Casimir bounds for V₁₀ as a 10-site fragment of the face-centred cubic lattice

All 10 sites are V⁴⁺ (s = 1/2). H = Σ J Sᵢ·Sⱼ over 20 bonds (model values, cm⁻¹):
J = 200 on 1–5, 1–9, 4–7, 6–8, 9–10
J = 100 on 1–2, 1–3, 1–7, 1–8, 2–7, 2–9, 3–8, 3–9, 5–7, 5–8, 5–10, 7–9, 7–10, 8–9, 8–10
Bound E₀, the lowest of its 1024 energies, by splitting H into solvable pieces.

Bounds are rounded outwards (lower ones down, upper ones up). Gaps, the slack and its shares come from the printed numbers.

If H is a sum of pieces, E₀ is at least the sum of their lowest eigenvalues. S(A) sums the spins on the sites A, so S(A)² = Σ s(s+1) + 2Σ Sᵢ·Sⱼ. Two such spins of sizes a and b, coupled to c (written a ⊗ b → c), have S(A)·S(B) = [c(c+1) − a(a+1) − b(b+1)]/2. Images are under the 4 symmetries generated by (2 3)(4 6)(7 8) and (1 9)(5 10).

Minimizing each bond, E₀ ≥ −15×100×(1/2)×(1/2 + 1) − 5×200×(1/2)×(1/2 + 1) = −1875. That would need S₁·S(2,3,5,7,8,9) = −6×0.75 = −4.5, below its minimum −2.

A star is a site with some of its neighbours. A linear program shares the couplings among stars:
  50 S₁·S(2,3,5,7,9) ≥ −50×(1/2)×(5/2 + 1) = −87.5; likewise S₁·S(2,3,5,8,9), S₉·S(1,2,3,7,10) and S₉·S(1,2,3,8,10)
  25 S₇·S(1,4,5,9) ≥ −25×(1/2)×(2 + 1) = −37.5; likewise S₇·S(1,4,9,10), S₈·S(1,5,6,9) and S₈·S(1,6,9,10)
  50 S₇·S(4,5,10) ≥ −50×(1/2)×(3/2 + 1) = −62.5; likewise S₈·S(5,6,10)
  25 S₅·S(1,7) ≥ −25×(1/2)×(1 + 1) = −25; likewise S₅·S(1,8), S₁₀·S(7,9) and S₁₀·S(8,9)
  50 S₅·S(1,10) ≥ −50×(1/2)×(1 + 1) = −50; likewise S₁₀·S(5,9)
  100 S₇·S(2,4) ≥ −100×(1/2)×(1 + 1) = −100; likewise S₈·S(3,6)
Pairs in several pieces get their full J: 2×50 = 100 on 1–2, 5–10; 3×50 + 2×25 = 200 on 1–5; 50 + 2×25 = 100 on 1–7, 5–7; 4×50 = 200 on 1–9; 100 + 50 + 2×25 = 200 on 4–7 (and pairs equivalent by symmetry). So E₀ ≥ −4×87.5 − 4×37.5 − 2×62.5 − 4×25 − 2×50 − 2×100 = −1025. No weights do better: ⟨Sᵢ·Sⱼ⟩ = −0.25 on 1–2, 1–3, 1–7, 1–8, 1–9, 2–7, 2–9, 3–8, 3–9, 5–7, 5–8, 5–10, 7–9, 7–10, 8–9, 8–10; −0.75 on 1–5, 4–7, 6–8, 9–10 obeys all such inequalities at this energy. But it makes S(1,5,7)² = 2.25 + 2×(−0.75 − 2×0.25) = −0.25, below its minimum 0.75.

Adding triangles and tetrahedra:
  50 S(1,2,9)² ≥ 50×(1/2)×(3/2) = 75/2; likewise S(1,3,9)²
  (125/3) S(1,5,7)² ≥ (125/3)×(1/2)×(3/2) = 125/4; likewise S(1,5,8)², S(7,9,10)² and S(8,9,10)²
  (100/3) S₅·S(1,10) ≥ −(100/3)×(1/2)×(1 + 1) = −100/3; likewise S₁₀·S(5,9)
  (25/3) S(5,7,10)² ≥ (25/3)×(1/2)×(3/2) = 25/4; likewise S(5,8,10)²
  (50/3) S₇·S(1,4) ≥ −(50/3)×(1/2)×(1 + 1) = −50/3; likewise S₇·S(4,9), S₈·S(1,6) and S₈·S(6,9)
  100 S₇·S(2,4) ≥ −100×(1/2)×(1 + 1) = −100; likewise S₈·S(3,6)
  (200/3) S₄·S₇ ≥ −(200/3)×(1/2)×(1/2 + 1) = −50; likewise S₆·S₈
Pairs in several pieces get their full J: 2×250/3 + 100/3 = 200 on 1–5; 250/3 + 50/3 = 100 on 1–7, 5–7; 2×100 = 200 on 1–9; 100 + 200/3 + 2×50/3 = 200 on 4–7; 2×100/3 + 2×50/3 = 100 on 5–10 (and pairs equivalent by symmetry). Subtract the squares' s(s+1) terms, 850×(3/4) = 1275/2. So E₀ ≥ 2×75/2 + 4×125/4 − 2×100/3 + 2×25/4 − 4×50/3 − 2×100 − 2×50 − 1275/2 = −2575/3. Bicliques such as S(1,9)·S(2,3,7,8) gain nothing.

S(A)², S(B)² and S(A)·S(B) commute, so mixed pieces are solvable too, bonded or not:
  100 S₇·S(1,2,4,5,9,10) + (25/2) S(1,2,4,5,9,10)² is least at 1/2 ⊗ 2 → 3/2: 100×(−3/2) + (25/2)×6 = −75 [2 images]
  −25 S₄·S(1,2,5,9,10) + (25/6) S(1,2,5,9,10)² is least at 1/2 ⊗ 3/2 → 2: −25×(3/4) + (25/6)×(15/4) = −25/8 [2 images]
  (100/3) S₁·S(2,5,9) + (50/9) S(2,5,9)² is least at 1/2 ⊗ 3/2 → 1: (100/3)×(−5/4) + (50/9)×(15/4) = −125/6 [4 images]
  (25/3) S(1,5,10)² ≥ (25/3)×(1/2)×(3/2) = 25/4; likewise S(5,9,10)²
  −(400/9) S₅·S(2,9) + (100/9) S(2,9)² is least at 1/2 ⊗ 1 → 3/2: −(400/9)×(1/2) + (100/9)×2 = 0 [4 images]
  50 S₁·S₅ ≥ −50×(1/2)×(1/2 + 1) = −75/2; likewise S₉·S₁₀
  −(50/3) S₁·S₁₀ ≥ −(50/3)×(1/2)×(1/2) = −25/6; likewise S₅·S₉
  100 S₄·S₇ ≥ −100×(1/2)×(1/2 + 1) = −75; likewise S₆·S₈
Pairs in several pieces get their full J: 100/3 + 25 + 200/9 + 100/9 + 25/3 = 100 on 1–2; 25 − 25 = 0 on 1–4, 2–4, 4–5; 50 + 2×100/3 + 2×25 + 50/3 + 2×25/3 = 200 on 1–5; 4×100/3 + 2×25 + 2×25/3 = 200 on 1–9; 2×25 + 50/3 + 2×100/9 + 2×25/3 − 50/3 − 2×400/9 = 0 on 1–10; 25 + 100/9 + 25/3 − 400/9 = 0 on 2–5; 2×100 = 200 on 4–7; 2×25 + 2×50/3 + 2×25/3 = 100 on 5–10 (and pairs equivalent by symmetry). Subtract the squares' s(s+1) terms, (3575/9)×(3/4) = 3575/12. So E₀ ≥ −2×75 − 2×25/8 − 4×125/6 + 2×25/4 − 2×75/2 − 2×25/6 − 2×75 − 3575/12 = −2275/3.

Any state's mean energy bounds E₀ from above. A collinear state with 2…6, 9 down frustrates 1–7, 1–8, 2–9, 3–9, 7–10, 8–10 and gives −5×50 − 9×25 + 6×25 = −325. In a coupled state Sᵢ acts as gᵢS(A) (projection theorem), with g = 1 at first. Joining A to B adds the energy K times the product S(A)·S(B), where K = Σ J gᵢgⱼ over the bonds between them:
  Align S(1,10) to 1: g = 1/2.
  Align S(2,4) to 1: g = 1/2.
  Align S(3,7) to 1: g = 1/2.
  Align S(5,9) to 1: g = 1/2.
  S₆ with S₈, 1/2 ⊗ 1/2 → 0: product (0 − 0.75 − 0.75)/2 = −0.75, K = 200, energy −150.
  S(2,4) with S(3,7), 1 ⊗ 1 → 0: product (0 − 2 − 2)/2 = −2, K = 100×(1/2)×(1/2) + 200×(1/2)×(1/2) = 75, energy −150.
  S(1,10) with S(5,9), 1 ⊗ 1 → 0: product (0 − 2 − 2)/2 = −2, K = 3×200×(1/2)×(1/2) + 100×(1/2)×(1/2) = 175, energy −350.
So E₀ ≤ −2×150 − 350 = −650, with S = 0.

method | certified E₀ | relative gap to −696.89
20 bonds | ≥ −1875.00 | 169%
+ 258 stars | ≥ −1025.00 | 47%
+ 16 triangles and tetrahedra | ≥ −858.34 | 23%
+ 52 bicliques | ≥ −858.34 | 23%
20 pieces as above | ≥ −758.34 | 8.8%
SDP, ⟨O†O⟩ ≥ 0 for O linear in the spins (19 moments, <0.1 s) | ≥ −1061.14 | 52%
SDP, O quadratic (211 moments, 0.1 s) | ≥ −698.99 | 0.30%
collinear | ≤ −325.00 | 53%
coupled | ≤ −650.00 | 6.7%
diagonalization (blocks ≤ 90, <0.1 s) | −696.90 to −696.89 | 0

Uncertified ⟨Sᵢ·Sⱼ⟩, averaged over images, in the ground state (coupled state in brackets): −0.107 (0.000) on 1–2, −0.611 (−0.500) on 1–5, 0.027 (0.000) on 1–7, −0.284 (−0.500) on 1–9, −0.232 (−0.250) on 2–7, −0.685 (−0.625) on 4–7, −0.037 (0.000) on 5–7, −0.284 (−0.500) on 5–10. The last split's slack, −696.89 + 758.34 = 61.45, divides among its pieces by how far their means in that state (from unrounded correlations) exceed their minima:
piece | mean | minimum | share with images
50 S₁·S₅ | −30.6 | −37.5 | 22%
100 S₄·S₇ | −68.5 | −75 | 21%
100 S₇·S(1,2,4,5,9,10) + 12.5 S(1,2,4,5,9,10)² | −69.3 | −75 | 19%
−(400/9) S₅·S(2,9) + (100/9) S(2,9)² | 2.24 | 0 | 15%
(100/3) S₁·S(2,5,9) + (50/9) S(2,5,9)² | −19.1 | −125/6 | 11%
−25 S₄·S(1,2,5,9,10) + (25/6) S(1,2,5,9,10)² | −1.2 | −3.125 | 6%
−(50/3) S₁·S₁₀ | −3.1 | −25/6 | 3%
(25/3) S(1,5,10)² | 6.89 | 6.25 | 2%
Rounding makes the shares total 99%.

Diagonalization finds S = 1 for the ground state, not the coupled state's 0. It puts other total spins, led by 0, above −680.21, so at least 16.68 cm⁻¹ higher.